From DQG towards DQG+T1+T2, one inequality at a time: the triplet N⁻ ion, (6e, 8o)

H is the Coulomb Hamiltonian of 6 electrons in the 8 natural orbitals of a ³B₂g CASSCF/6-31G solution, with 1 inner orbital (1 ag) kept full. This finite model is defined by its integrals in double precision, and its lower bounds say nothing about the continuum.

Orbitals (D2h labels; outer means beyond the valence shells):
1 (ag): 2s
2 (b₂u), 3 (b₁u), 4 (b₃u): 2p
5 (b₂u): outer p
6 (ag): outer s
7 (b₁u), 8 (b₃u): outer p

The determinant Φ with occupations |22110000⟩ and unpaired spins up lies at −54.2654 hartree. E is H's lowest triplet eigenvalue, in millihartree (mEh) from there, and −E will be called the correlation energy. Starting from the DQG lower bound, how much does each short violated inequality of type T1 or T2 buy?

Energy bounds are rounded outwards (lower ones down, upper ones up). The gaps and percentages that follow come from the printed numbers.

⟨H⟩ is linear in the one- and two-electron density matrices (the moments), so its minimum under conditions that every state obeys is a lower bound, here certified in interval arithmetic. The minimizing moments are called the optimum. With annihilators a, occupations n = a†a and their total N, ⟨B†B⟩ ≥ 0 for any linear combination B of monomials aa (D), a†a† (Q) or a†a (G). For aaa (T1) or a†aa (T2), the three-electron terms cancel in ⟨B†B + BB†⟩ ≥ 0. With S_z = S = 1, the sum rules are ⟨X(N↑ − 4)⟩ = ⟨X(N↓ − 2)⟩ = ⟨XS₊⟩ = 0 for X = 1 or a†a.

Full CI (192 ³B₂g functions) gives a state Ψ with the leading weights |22110000⟩ 0.974, |11111100⟩ 0.0042, |20112000⟩ 0.0041, |21011010⟩ 0.0035, |21101001⟩ 0.0035, |12010110⟩ 0.0021 and occupations 1.985, 1.978, 0.993, 0.993, 0.021, 0.012, 0.008, 0.008. Another triplet has practically the same energy, so an optimum may resemble a mixture of states more than Ψ. Ψ proves E ≤ −62.536 and is numerically exact, so a lower bound's gap to that is its own slack. DQG gives E ≥ −73.77, a gap of 18% of the correlation energy, and DQG+T1+T2 gives E ≥ −62.912 (0.60%, in 4.2 s). Each step below finds a few monomials that expose a violation in the last optimum, imposes the condition on all their combinations (a small block of its matrix), and minimizes again. Progress is given as a share of the way from DQG to DQG+T1+T2. Moments are uncertified, and those of the DQG optimum include the occupations 1.980, 1.319, 1.319, 1.319, 0.015, 0.015, 0.016, 0.016.

Step 1. The optimum violates T2 on orbitals 1 [2s], 2 [2p], 5 [outer p] and 6 [outer s]. Take B₁ = a†₁↓a₆↑a₂↑ and B₂ = a†₁↓a₅↑a₁↑ (braces are anticommutators).
rounded mean of | Ψ | DQG
{B₁†, B₁} = (1−n₁↓)n₂↑n₆↑ + n₁↓(1−n₂↑)(1−n₆↑) = n₁↓ − n₁↓n₂↑ − n₁↓n₆↑ + n₂↑n₆↑ | 0.0091 | 0.0098
{B₂†, B₂} = n₁↑(1−n₁↓)n₅↑ + (1−n₁↑)n₁↓(1−n₅↑) | 0.0040 | 0.0015
{B₁†, B₂} = [(1−n₁↓) + n₁↓]a†₂↑a†₆↑a₅↑a₁↑ = a†₂↑a†₆↑a₅↑a₁↑ | 0.0053 | 0.0057
In the last column the cross term's size exceeds the Cauchy–Schwarz limit √(0.0098×0.0015) = 0.0038. For B = B₁ − 2B₂, ⟨B†B + BB†⟩ = 0.0098 + 4×0.0015 − 4×0.0057 = −0.0070, against 0.0039 in Ψ. Then E ≥ −73.71, up by 0.06, and 0.6% of the way.

Step 2. The optimum violates T2 on orbitals 1 [2s], 3 [2p] and 7 [outer p]. Take B₁ = a†₃↓a₃↑a₁↑ and B₂ = a†₁↓a₇↑a₃↑.
rounded mean of | Ψ | after step 1
{B₁†, B₁} = n₁↑n₃↑(1−n₃↓) + (1−n₁↑)(1−n₃↑)n₃↓ = n₃↓ + n₁↑n₃↑ − n₁↑n₃↓ − n₃↑n₃↓ | 0.9870 | 0.6575
{B₂†, B₂} = (1−n₁↓)n₃↑n₇↑ + n₁↓(1−n₃↑)(1−n₇↑) | 0.0010 | −0.0002
{B₁†, B₂} = −[n₃↑ + (1−n₃↑)]a†₁↑a†₁↓a₇↑a₃↓ = −a†₁↑a†₁↓a₇↑a₃↓ | 0.0208 | 0.0311
The last column's −0.0002 for B₂ is already impossible, and the cross term makes it worse. For B = B₁ − 13B₂, ⟨B†B + BB†⟩ = 0.6575 − 169×0.0002 − 26×0.0311 = −0.1849, against 0.6152 in Ψ. Then E ≥ −73.67, up by 0.04, and 0.9% of the way.

Step 3. The optimum violates T2 on orbitals 1 [2s], 4 [2p], 6 [outer s] and 8 [outer p]. Take B₁ = a†₁↓a₆↑a₄↑ and B₂ = a†₁↓a₈↑a₁↑.
rounded mean of | Ψ | after step 2
{B₁†, B₁} = (1−n₁↓)n₄↑n₆↑ + n₁↓(1−n₄↑)(1−n₆↑) = n₁↓ − n₁↓n₄↑ − n₁↓n₆↑ + n₄↑n₆↑ | 0.0070 | 0.0074
{B₂†, B₂} = n₁↑(1−n₁↓)n₈↑ + (1−n₁↑)n₁↓(1−n₈↑) | 0.0043 | 0.0011
{B₁†, B₂} = [(1−n₁↓) + n₁↓]a†₄↑a†₆↑a₈↑a₁↑ = a†₄↑a†₆↑a₈↑a₁↑ | 0.0044 | 0.0049
In the last column the cross term's size exceeds the Cauchy–Schwarz limit √(0.0074×0.0011) = 0.0029. For B = B₁ − 2B₂, ⟨B†B + BB†⟩ = 0.0074 + 4×0.0011 − 4×0.0049 = −0.0078, against 0.0066 in Ψ. Then E ≥ −73.50, up by 0.17, and 2.5% of the way.

Step 4. The optimum violates T2 on orbitals 1 [2s], 4 [2p] and 8 [outer p]. Take B₁ = a†₄↓a₄↑a₁↑ and B₂ = a†₁↓a₈↑a₄↑.
rounded mean of | Ψ | after step 3
{B₁†, B₁} = n₁↑n₄↑(1−n₄↓) + (1−n₁↑)(1−n₄↑)n₄↓ = n₄↓ + n₁↑n₄↑ − n₁↑n₄↓ − n₄↑n₄↓ | 0.9870 | 0.6597
{B₂†, B₂} = (1−n₁↓)n₄↑n₈↑ + n₁↓(1−n₄↑)(1−n₈↑) | 0.0010 | −0.0001
{B₁†, B₂} = −[n₄↑ + (1−n₄↑)]a†₁↑a†₁↓a₈↑a₄↓ = −a†₁↑a†₁↓a₈↑a₄↓ | 0.0208 | 0.0306
The last column's −0.0001 for B₂ is already impossible, and the cross term makes it worse. For B = B₁ − 14B₂, ⟨B†B + BB†⟩ = 0.6597 − 196×0.0001 − 28×0.0306 = −0.2167, against 0.6006 in Ψ. Then E ≥ −73.42, up by 0.08, and 3.2% of the way.

Step 5. The optimum violates T1 on orbitals 1 [2s], 4 [2p], 6 [outer s] and 8 [outer p]. Take B₁ = a₈↓a₈↑a₆↑ and B₂ = a₈↑a₄↑a₁↓.
rounded mean of | Ψ | after step 4
{B₁†, B₁} = n₆↑n₈↑n₈↓ + (1−n₆↑)(1−n₈↑)(1−n₈↓) = 1 − n₆↑ − n₈↑ − n₈↓ + n₆↑n₈↑ + n₆↑n₈↓ + n₈↑n₈↓ | 0.9870 | 0.9844
{B₂†, B₂} = n₁↓n₄↑n₈↑ + (1−n₁↓)(1−n₄↑)(1−n₈↑) | 0.0006 | 0.0001
{B₁†, B₂} = −[n₈↑ + (1−n₈↑)]a†₆↑a†₈↓a₄↑a₁↓ = −a†₆↑a†₈↓a₄↑a₁↓ | 0.0180 | 0.0318
In the last column the cross term's size exceeds the Cauchy–Schwarz limit √(0.9844×0.0001) = 0.0099. For B = B₁ − 20B₂, ⟨B†B + BB†⟩ = 0.9844 + 400×0.0001 − 40×0.0318 = −0.2476, against 0.5070 in Ψ. Then E ≥ −73.39, up by 0.03, and 3.5% of the way.

Step 6. The optimum violates T1 on orbitals 1 [2s], 2 [2p], 5 [outer p] and 6 [outer s]. Take B₁ = a₆↑a₅↓a₅↑ and B₂ = a₅↑a₂↑a₁↓.
rounded mean of | Ψ | after step 5
{B₁†, B₁} = n₅↑n₅↓n₆↑ + (1−n₅↑)(1−n₅↓)(1−n₆↑) = 1 − n₅↑ − n₅↓ − n₆↑ + n₅↑n₅↓ + n₅↑n₆↑ + n₅↓n₆↑ | 0.9798 | 0.9848
{B₂†, B₂} = n₁↓n₂↑n₅↑ + (1−n₁↓)(1−n₂↑)(1−n₅↑) | 0.0014 | 0.0001
{B₁†, B₂} = [n₅↑ + (1−n₅↑)]a†₅↓a†₆↑a₂↑a₁↓ = a†₅↓a†₆↑a₂↑a₁↓ | 0.0202 | 0.0319
In the last column the cross term's size exceeds the Cauchy–Schwarz limit √(0.9848×0.0001) = 0.0099. For B = B₁ − 20B₂, ⟨B†B + BB†⟩ = 0.9848 + 400×0.0001 − 40×0.0319 = −0.2512, against 0.7318 in Ψ. Then E ≥ −73.36, up by 0.03, and 3.8% of the way.

Step 7. The optimum violates T2 on orbitals 1 [2s], 2 [2p] and 5 [outer p]. Take B₁ = a†₂↓a₂↑a₁↑ and B₂ = a†₁↓a₅↑a₂↑.
rounded mean of | Ψ | after step 6
{B₁†, B₁} = n₁↑n₂↑(1−n₂↓) + (1−n₁↑)(1−n₂↑)n₂↓ = n₂↓ + n₁↑n₂↑ − n₁↑n₂↓ − n₂↑n₂↓ | 0.0058 | 0.6667
{B₂†, B₂} = (1−n₁↓)n₂↑n₅↑ + n₁↓(1−n₂↑)(1−n₅↑) | 0.0008 | 0.0001
{B₁†, B₂} = −[n₂↑ + (1−n₂↑)]a†₁↑a†₁↓a₅↑a₂↓ = −a†₁↑a†₁↓a₅↑a₂↓ | 0.0002 | 0.0294
In the last column the cross term's size exceeds the Cauchy–Schwarz limit √(0.6667×0.0001) = 0.0082. For B = B₁ − 15B₂, ⟨B†B + BB†⟩ = 0.6667 + 225×0.0001 − 30×0.0294 = −0.1928, against 0.1798 in Ψ. Then E ≥ −73.31, up by 0.05, and 4.2% of the way.

Step 8. The optimum violates T1 on orbitals 1 [2s], 3 [2p], 6 [outer s] and 7 [outer p]. Take B₁ = a₇↓a₇↑a₆↑ and B₂ = a₇↑a₃↑a₁↓.
rounded mean of | Ψ | after step 7
{B₁†, B₁} = n₆↑n₇↑n₇↓ + (1−n₆↑)(1−n₇↑)(1−n₇↓) = 1 − n₆↑ − n₇↑ − n₇↓ + n₆↑n₇↑ + n₆↑n₇↓ + n₇↑n₇↓ | 0.9870 | 0.9847
{B₂†, B₂} = n₁↓n₃↑n₇↑ + (1−n₁↓)(1−n₃↑)(1−n₇↑) | 0.0006 | 0.0002
{B₁†, B₂} = −[n₇↑ + (1−n₇↑)]a†₆↑a†₇↓a₃↑a₁↓ = −a†₆↑a†₇↓a₃↑a₁↓ | 0.0180 | 0.0319
In the last column the cross term's size exceeds the Cauchy–Schwarz limit √(0.9847×0.0002) = 0.0140. For B = B₁ − 20B₂, ⟨B†B + BB†⟩ = 0.9847 + 400×0.0002 − 40×0.0319 = −0.2113, against 0.5070 in Ψ. Then E ≥ −73.28, up by 0.03, and 4.5% of the way.

Some later steps, taken in the same way:
step | type | the block's lowest eigenvalue | E ≥ | of the way | gap over −E
10 | T1 | −0.00065 | −73.22 | 5.1% | 17%
15 | T1 | −0.00041 | −73.05 | 6.6% | 17%
20 | T2 | −0.00061 | −72.91 | 7.9% | 17%
30 | T1 | −0.00058 | −72.65 | 10% | 16%
40 | T1 | −0.00042 | −72.50 | 12% | 16%

At step 10, withdrawing the block of step 1, 2, 3, 4, 5, 6, 7 or 8 would cost 0.12, 0.08, 0.04, 0.10, 0.05, 0.06, 0.05 or 0.04 mEh. After step 40, the whole matrices still have an eigenvalue of −0.0029 in T1 and −0.0044 in T2.